Stacking of close-packed layers, with J₁, J₂, J₃, J₅ and K

An infinite stack of close-packed layers has each layer in position A, B or C, unlike the one below. Let σᵢ = +1 if the step to layer i is A→B, B→C or C→A, and −1 otherwise. The energy is the sum over i of w = −J₁σᵢ₋₁σᵢ − J₂σᵢ₋₂σᵢ − J₃σᵢ₋₃σᵢ − J₅σᵢ₋₅σᵢ − Kσᵢ₋₅σᵢ₋₄σᵢ₋₁σᵢ. Bound the least energy per layer, E₀, over all sequences, for (J₁, J₂, J₃, J₅, K) = (−9, −3, −1, 3, −6), (−3, 6, −1, 2, −4) and (2, −3, 2, −1, 1).

Call a layer h if its two neighbours have the same position, and c otherwise. Then σ changes sign exactly at the h layers, so the letters fix every term. A sequence is a walk v → v′ on 16 states, the last four symbols, and w(x) is the cost of appending x. For any function u, u(v′) − u(v) telescopes, so E₀ ≥ min [w + u(v′) − u(v)] over all steps. Any cycle's mean cost is an upper bound, and the best u reaches the minimum mean cycle.

For (−9, −3, −1, 3, −6), no step is cheaper than appending h to chcc, so E₀ ≥ −9 − 3 − 1 − 3 − 6 = −22.

v | w(c) | w(h)
cccc | 16 | −16
ccch | 14 | −14
cchc | 20 | −20
cchh | 10 | −10
chcc | 22 | −22
chch | 8 | −8
chhc | 14 | −14
chhh | 16 | −16
hccc | 10 | −10
hcch | −4 | 4
hchc | 2 | −2
hchh | 4 | −4
hhcc | 4 | −4
hhch | 2 | −2
hhhc | 8 | −8
hhhh | −2 | 2

Write the state as abde, with c = +1 and h = −1. A linear program finds the best polynomial u of each degree.
Karp's algorithm finds the cycle (cchchhhhch) = 10H, which gives E₀ ≤ −8. Gaps are relative to the full range of the energy per layer, from the minimum to the maximum mean cycle, 24.
Degree 1, 4 coefficients: u = −6a − 6b − 7d − 5e gives E₀ ≥ −12, a gap of 17%.
Degree 2, 10 coefficients: u = (2ab + 2ad − 3a − 7b − 11d − 15e − 2bd − 2be − 6de)/2 gives E₀ ≥ −9, a gap of 4.2%.
Degree 3, 14 coefficients: u = (3abe − 7a − 9b − 10d − 12e − ab − 4bd − 5de − 3abd − 2ade)/2 gives E₀ ≥ −8. Then no excess Δ = w + u(v′) − u(v) + 8 is negative:

v | u | Δ(c) | Δ(h)
cccc | −25 | 24 | 8
ccch | −9 | 30 | 4
cchc | −1 | 18 | 0
cchh | 1 | 16 | 4
chcc | −11 | 26 | 0
chch | 11 | 4 | 0
chhc | −1 | 20 | 4
chhh | 7 | 26 | 0
hccc | −15 | 8 | 4
hcch | 3 | 0 | 10
hchc | −1 | 0 | 18
hchh | 11 | 0 | 0
hhcc | −3 | 0 | 10
hhch | 9 | 0 | 8
hhhc | 9 | 4 | 0
hhhh | 15 | 0 | 10

Δ vanishes along hhch → hchc → chcc → hcch → cchc → chch → hchh → chhh → hhhh → hhhc → hhch, which repeats (cchchhhhch), the polytype 10H with layers ABCACBCBCB, so E₀ = (J₁ + J₂ + J₃ − 3J₅ + 3K)/5 = −8. No other cycle ties. A cheapest fault, …(cchchhhhch) cchchhch (cchchhhhch)…, pays 4 on chhc → hhch. Now vary J₂ alone. As E₀ is concave, certificates at the crossings and limits (not shown) prove the whole table.

a ground state | E₀ | range
(ch) = 4H | 6 + J₂ | J₂ ≤ −57/2
(cchch) = 15R | (3J₂ − 27)/5 | −57/2 ≤ J₂ ≤ −6
(cchchhch) = 8H | (J₂ − 12)/2 | −6 ≤ J₂ ≤ −14/3
(cchchhhhch) = 10H | (J₂ − 37)/5 | −14/3 ≤ J₂ ≤ 7/11
(ccchhhh) = 7H | (−49 − 3J₂)/7 | 7/11 ≤ J₂ ≤ 21/2
(h) = 2H | −1 − J₂ | J₂ ≥ 21/2

For (−3, 6, −1, 2, −4), no step is cheaper than appending h to chhh, so E₀ ≥ −3 − 6 − 1 − 2 − 4 = −16.

v | w(c) | w(h)
cccc | 0 | 0
ccch | 14 | −14
cchc | 2 | −2
cchh | 12 | −12
chcc | 4 | −4
chch | 10 | −10
chhc | −2 | 2
chhh | 16 | −16
hccc | −4 | 4
hcch | 2 | −2
hchc | −10 | 10
hchh | 8 | −8
hhcc | −8 | 8
hhch | 6 | −6
hhhc | −6 | 6
hhhh | 4 | −4

Karp's algorithm finds the cycle (cccchhhh) = 24R, which gives E₀ ≤ −7. Gaps are relative to the full range, 17.
Degree 1, 4 coefficients: u = −2a − 2b − d gives E₀ ≥ −12, a gap of 29%.
Degree 2, 10 coefficients: u = (3ab + 7bd + 10de − 6a − 2b − 4d − 2e − be)/2 gives E₀ ≥ −7. Then no excess Δ = w + u(v′) − u(v) + 7 is negative:

v | u | Δ(c) | Δ(h)
cccc | 5/2 | 7 | 0
ccch | −9/2 | 15 | 0
cchc | −21/2 | 15 | 2
cchh | 5/2 | 13 | 0
chcc | −9/2 | 21 | 6
chch | −27/2 | 23 | 16
chhc | −7/2 | 13 | 8
chhh | 15/2 | 21 | 0
hccc | 11/2 | 0 | 1
hcch | −3/2 | 0 | 9
hchc | −15/2 | 0 | 11
hchh | 11/2 | 6 | 1
hhcc | 9/2 | 0 | 9
hhch | −9/2 | 10 | 11
hhhc | 11/2 | 0 | 3
hhhh | 33/2 | 0 | 3

Δ vanishes along hhhh → hhhc → hhcc → hccc → cccc → ccch → cchh → chhh → hhhh, which repeats (cccchhhh), the polytype 24R with layers ABCABCBCBCABCACACABCABAB, so E₀ = (2K − J₂)/2 = −7. No other cycle ties. A cheapest fault, …(cccchhhh) ccchhhh (cccchhhh)…, pays 1 on hccc → ccch. Now vary J₂ alone.

a ground state | E₀ | range
(ch) = 4H | 4 + J₂ | J₂ ≤ −21
(cchch) = 15R | (3J₂ − 22)/5 | −21 ≤ J₂ ≤ 0
(cchchhhhch) = 10H | (J₂ − 22)/5 | 0 ≤ J₂ ≤ 2/11
(ccchhhh) = 7H | (−30 − 3J₂)/7 | 2/11 ≤ J₂ ≤ 4
(cccchhhh) = 24R | (−8 − J₂)/2 | 4 ≤ J₂ ≤ 12
(h) = 2H | 2 − J₂ | J₂ ≥ 12

For (2, −3, 2, −1, 1), no step is cheaper than appending c to chhh, so E₀ ≥ −2 − 3 − 2 − 1 − 1 = −9.

v | w(c) | w(h)
cccc | −1 | 1
ccch | −5 | 5
cchc | 1 | −1
cchh | −7 | 7
chcc | −3 | 3
chch | −3 | 3
chhc | 3 | −3
chhh | −9 | 9
hccc | −1 | 1
hcch | −1 | 1
hchc | 5 | −5
hchh | −7 | 7
hhcc | 1 | −1
hhch | −3 | 3
hhhc | 3 | −3
hhhh | −5 | 5

Karp's algorithm finds the cycle (ch) = 4H, which gives E₀ ≤ −4. Gaps are relative to the full range, 9.
Degree 1, 4 coefficients: u = 2d + 2e gives E₀ ≥ −5, a gap of 11%.
Degree 2, 10 coefficients: u = (a − 2b + e − ad − 11de)/4 gives E₀ ≥ −4. Then no excess Δ = w + u(v′) − u(v) + 4 is negative:

v | u | Δ(c) | Δ(h)
cccc | −3 | 3 | 10
ccch | 2 | 0 | 4
cchc | 3 | 0 | 3
cchh | −3 | 4 | 12
chcc | −2 | 0 | 11
chch | 3 | 0 | 0
chhc | 4 | 1 | 0
chhh | −2 | 0 | 12
hccc | −3 | 3 | 10
hcch | 2 | 4 | 0
hchc | 2 | 5 | 0
hchh | −4 | 5 | 13
hhcc | −2 | 4 | 7
hhch | 3 | 0 | 0
hhhc | 3 | 2 | 1
hhhh | −3 | 5 | 9

Δ vanishes along chch → hchc → chch, which repeats (ch), the polytype 4H with layers ABCB, so E₀ = J₂ − K = −4. No other cycle ties. A cheapest fault, …(ch) hchch (ch)…, pays 5 on hchh → chhc. Now vary K alone.

a ground state | E₀ | range
(cchchhch) = 8H | (2K − 3)/2 | K ≤ −21/4
(chchh) = 10H | (3K − 18)/5 | −21/4 ≤ K ≤ 3/8
(ch) = 4H | −3 − K | K ≥ 3/8